Rydberg blockade on a 24-site patch of the square lattice, at detuning Δ = 1

24 atoms sit on a square grid of spacing 1 (dots are empty):
  .  1  2  3  4  .
  5  6  7  8  9 10
  . 11 12 13 14  .
 15 16 17 18 19 20
  . 21 22 23 24  .
A radius of 2.1 blockades 95 pairs. No such pair may be doubly excited. In units of half the Rabi frequency, H = −Σ σˣᵢ − Δk on the allowed configurations, where k counts excited atoms and Δ = 1. Bound the lowest energy E₀.

Bounds, including those on Hψ/ψ, ⟨k⟩ and the cliques' levels, are rounded outwards (lower ones down, upper ones up). Widths come from the printed bounds.

Keeping the blockade only inside the cliques {1,5,6,7,11}, {2,3,4,8}, {9,13,14,19}, {10,20}, {12}, {15,16,17,21}, {18,22,23,24} enlarges the space, which can only lower the energy. Each clique is then a superatom whose drive grows as √size, with lowest level −(1 + √(1 + 4×5))/2 > −2.792, −(1 + √(1 + 4×4))/2 > −2.562, −(1 + √(1 + 4×2))/2 = −2 and −(1 + √(1 + 4×1))/2 > −1.619, so E₀ ≥ −2.792 − 4×2.562 − 2 − 1.619 = −16.659.

Off-diagonal elements are ≤ 0, so E₀ ≥ min Hψ/ψ for any ψ > 0 (Barta). The N(k) configurations with k excitations leave at most F(k) atoms free to be excited. Take ψ = 0.64ᵏ. Then Hψ/ψ (last column) is lowest for an excited set that leaves the most free:
k | N | such a set | its free atoms | F | −k/0.64 − k − 0.64F ≥
0 | 1 | {} | {1…24} | 24 | −15.36
1 | 24 | {5} | {2,3,4,8,9,10,12,13,14,16…24} | 18 | −14.09
2 | 181 | {1,15} | {4,8,9,10,12,13,14,18,19,20,22,23,24} | 13 | −13.45
3 | 520 | {2,5,10} | {13,16,17,18,19,21,22,23,24} | 9 | −13.45
4 | 543 | {2,5,9,20} | {16,17,21,22,23} | 5 | −13.45
5 | 170 | {1,12,15,20,23} | {4,9} | 2 | −14.1
6 | 10 | {1,4,12,15,20,23} | {} | 0 | −15.38
So this ψ gives E₀ ≥ −15.38. From above, ψ = 0.6ᵏ weights the rows by N×0.36ᵏ ≈ 1, 8.64, 23.5, 24.3, 9.12, 1.03, 0.0218. The unrounded weights give ⟨k⟩ ≥ 2.518, so E₀ ≤ −(1 + 2/0.6)⟨k⟩ ≤ −10.91.

Now let ψ be any function of k. Barta gives E₀ ≥ −13.63 if every ratio r(k) = ψ(k+1)/ψ(k) has F(k)r(k) ≤ 13.63 − k − k/r(k−1). Rounding each down:
  r(0) = 13.63/24 → 0.567
  r(1) = (13.63 − 1 − 1/0.567)/18 → 0.603
  r(2) = (13.63 − 2 − 2/0.603)/13 → 0.639
  r(3) = (13.63 − 3 − 3/0.639)/9 → 0.659
  r(4) = (13.63 − 4 − 4/0.659)/5 → 0.712
  r(5) = (13.63 − 5 − 5/0.712)/2 → 0.803
and finally 13.63 − 6 − 6/0.803 ≈ 0.16 ≥ 0. This is a tridiagonal eigenproblem with squared off-diagonals (k+1)F(k) = 24, 36, 39, 36, 25, 12. Rayleigh's upper bound replaces F(k) by its mean (k+1)N(k+1)/N(k), giving 24, 2²×181/24 ≈ 30.2, 3²×520/181 ≈ 25.9, 4²×543/520 ≈ 16.7, 5²×170/543 ≈ 7.83, 6²×10/170 ≈ 2.12.

Or each excited atom brings its own factor:
atoms | neighbours | factor | true occupation ≈
5, 10, 15, 20 | 5: {1,6,7,11,15} | 0.85 | 0.24
1, 4, 21, 24 | 1: {2,3,5,6,7,11} | 0.63 | 0.16
2, 3, 22, 23 | 2: {1,3,4,6,7,8,12} | 0.71 | 0.14
6, 9, 16, 19 | 6: {1,2,5,7,8,11,12,16} | 0.63 | 0.09
11, 14 | 11: {1,5,6,7,12,13,15,16,17,21} | 0.27 | 0.02
7, 8, 17, 18 | 7: {1,2,3,5,6,8,9,11,12,13,17} | 0.28 | 0.02
12, 13 | 12: {2,6,7,8,11,13,14,16,17,18,22} | 0.71 | 0.13
Of the 1449 configurations, none is worse than the first of these three:
  none excited, all free: −8×0.63 − 6×0.71 − 4×0.85 − 4×0.28 − 2×0.27 ≥ −14.360
  {3,6,10,15,19,22} excited, none free: −6 − 2/0.71 − 2/0.63 − 2/0.85 ≥ −14.345
  {3,5,10,12,19,21} excited, none free: −6 − 2/0.71 − 2/0.85 − 2/0.63 ≥ −14.345
So E₀ ≥ −14.360, against −15.38 with one factor.

Barta's and Rayleigh's bounds, each optimized separately, with parameters counted after symmetry and widths relative to the 5.42 that driving provably gains below −6:
  ψ(k), from the two tridiagonal eigenvalues (6 parameters): [−13.6217, −11.0044], 48%
  a factor per excited atom (7 parameters): [−14.3455, −11.2581], 57%
  × a function of k (12 parameters): [−12.7138, −11.3079], 26%
  × a factor per free atom (19 parameters): [−11.8860, −11.3980], 9.0%
  × pair factors at distance 2 in the blockade graph (50 parameters, 0.2 s): [−11.6816, −11.4057], 5.1%
  eigenvector (all 1449 configurations): [−11.4201, −11.4200]

Eigenvectors also give E₀ ≥ −10.7311 at Δ = 0.75 and −12.1842 at 1.25. By concavity in Δ, the ground state's ⟨k⟩ lies between 4(11.42 − 10.7311) = 2.7556 and 4(12.1842 − 11.42) = 3.0568.